A particle in an octomino

· A · · ·
· B C D E
F G · H ·

A to H are unit squares. Bound the lowest eigenvalue λ of the continuum −∇² in the lettered region, with ψ = 0 on its walls. How much does λ rise when one square is removed?

Bounds, including those on each rise, are rounded outwards (lower ones down, upper ones up). Gaps and rises come from the printed bounds.

Enlarging the region lowers λ, so the enclosing 5×3 box gives λ ≥ π²(1/25 + 1/9) ≥ 1.491. Rounding it into a disc of the same area 8 also lowers it (Faber–Krahn), so λ ≥ 2.4048²π/8 ≥ 2.271. Along a wall-to-wall chord of length ℓ, the kinetic energy is at least π²/ℓ² per unit probability. Summed over the axis-parallel chords through a point, 1/ℓ² is 1/16 + 1/9 = 25/144 in B; 1/16 + 1/4 = 5/16 in D; 1/9 + 1/4 = 13/36 in G; 1/16 + 1 = 17/16 in C and E; 1/9 + 1 = 10/9 in A; 1/4 + 1 = 5/4 in F and H. So λ ≥ 25π²/144 ≥ 1.713.

The inscribed 4×1 rectangle BCDE gives λ ≤ 17π²/16 ≤ 10.49. A better trial state mixes the normalized ground states of four rectangles, each extended by zero: u₁ on BCDE (4×1, level 10.49), u₂ on ABG (1×3, level 10.97), u₃ on DH (1×2, level 12.34) and u₄ on FG (2×1, level 12.34). Where they overlap, (∫uᵢuⱼ, ∫∇uᵢ·∇uⱼ) is (0.171, 0.295) for u₁u₂; (0.347, 1.08) for u₁u₃; (0.214, 0.767) for u₂u₄. These are rounded to the safe side, and ψ = 10u₁ + 6u₂ + 5u₃ + 2u₄ has ∫ψ² ≥ 225.356 and ∫|∇ψ|² ≤ 1963.588, so λ ≤ 8.714.

Hersch's method gives each shared edge its own number p, and adds p∫ψ² over that edge to the energy on one side and −p∫ψ² on the other, which changes nothing in total. Each square then separates into intervals with these Robin coefficients at their ends (∞ at walls), and λ is at least the lowest square's level. The table gives each interval's two coefficients and its ground state, with rounded constants and coordinates measured within the square, and adds up the exact levels, each rounded down.

square | x ends: ground state | y ends: ground state | level ≥
A | (∞, ∞): sin(πx) | (−1.9, ∞): sinh(1.80(1−y)) | 9.86 − 3.24 = 6.62
B | (∞, 1.7): sin(2.22x) | (0.4, 1.9): cos(1.28y − 0.30) | 4.94 + 1.63 = 6.57
C | (−1.7, −0.2): cosh(1.82(1−x) − 0.11) | (∞, ∞): sin(πy) | −3.30 + 9.86 = 6.56
D | (0.2, 1.9): sin(1.18(1−x) + 0.56) | (1.9, ∞): sin(2.27(1−y)) | 1.39 + 5.14 = 6.53
E | (−1.9, ∞): sinh(1.80(1−x)) | (∞, ∞): sin(πy) | −3.24 + 9.86 = 6.62
F | (∞, −1.9): sinh(1.80x) | (∞, ∞): sin(πy) | −3.24 + 9.86 = 6.62
G | (1.9, ∞): sin(2.27(1−x)) | (∞, −0.4): sin(1.26y) | 5.14 + 1.59 = 6.73
H | (∞, ∞): sin(πx) | (∞, −1.9): sinh(1.80y) | 9.86 − 3.24 = 6.62

Hence λ ≥ 6.53, set by D. Subdividing tightens this. Each row below uses the optimal p on its grid for the lower bound, and Rayleigh–Ritz with piecewise biquadratic functions for the upper one. Graded parts grow as 1:3:5:… from both ends.

parts per side | numbers p | functions | lower | upper | gap/upper | time
1 | 7 | 15 | 6.62 | 7.85 | 16% | 6 ms
2 equal | 46 | 93 | 6.93 | 7.72 | 10% | 10 ms
4 equal | 220 | 441 | 7.26 | 7.64 | 5.0% | 40 ms
8 equal | 952 | 1905 | 7.44 | 7.62 | 2.4% | 0.1 s
8 graded | 952 | 1905 | 7.517 | 7.598 | 1.1% | 0.1 s
16 graded | 3952 | 7905 | 7.571 | 7.595 | 0.32% | 0.5 s

The certificate's 6.53 closes 80% of the gap between Faber–Krahn's 2.271 and the upper bound 7.595.

Removing a square can only raise λ. The same method encloses the new level, here for six of the squares, favouring the well-occupied ones, beside the (uncertified) probability that each held before. Rises are measured from [7.571, 7.595].

removed | probability | lower | upper | rise
B, which cuts off A and FG | 45% | 8.133 | 8.167 | 7.0% to 7.9%
C, which cuts off DEH | 17% | 9.380 | 9.407 | 23% to 25%
D, which cuts off E and H | 13% | 7.729 | 7.771 | 1.7% to 2.7%
E | 1.3% | 7.632 | 7.673 | 0.48% to 1.4%
G, which cuts off F | 15% | 8.028 | 8.062 | 5.7% to 6.5%
H | 2.4% | 7.659 | 7.700 | 0.84% to 1.8%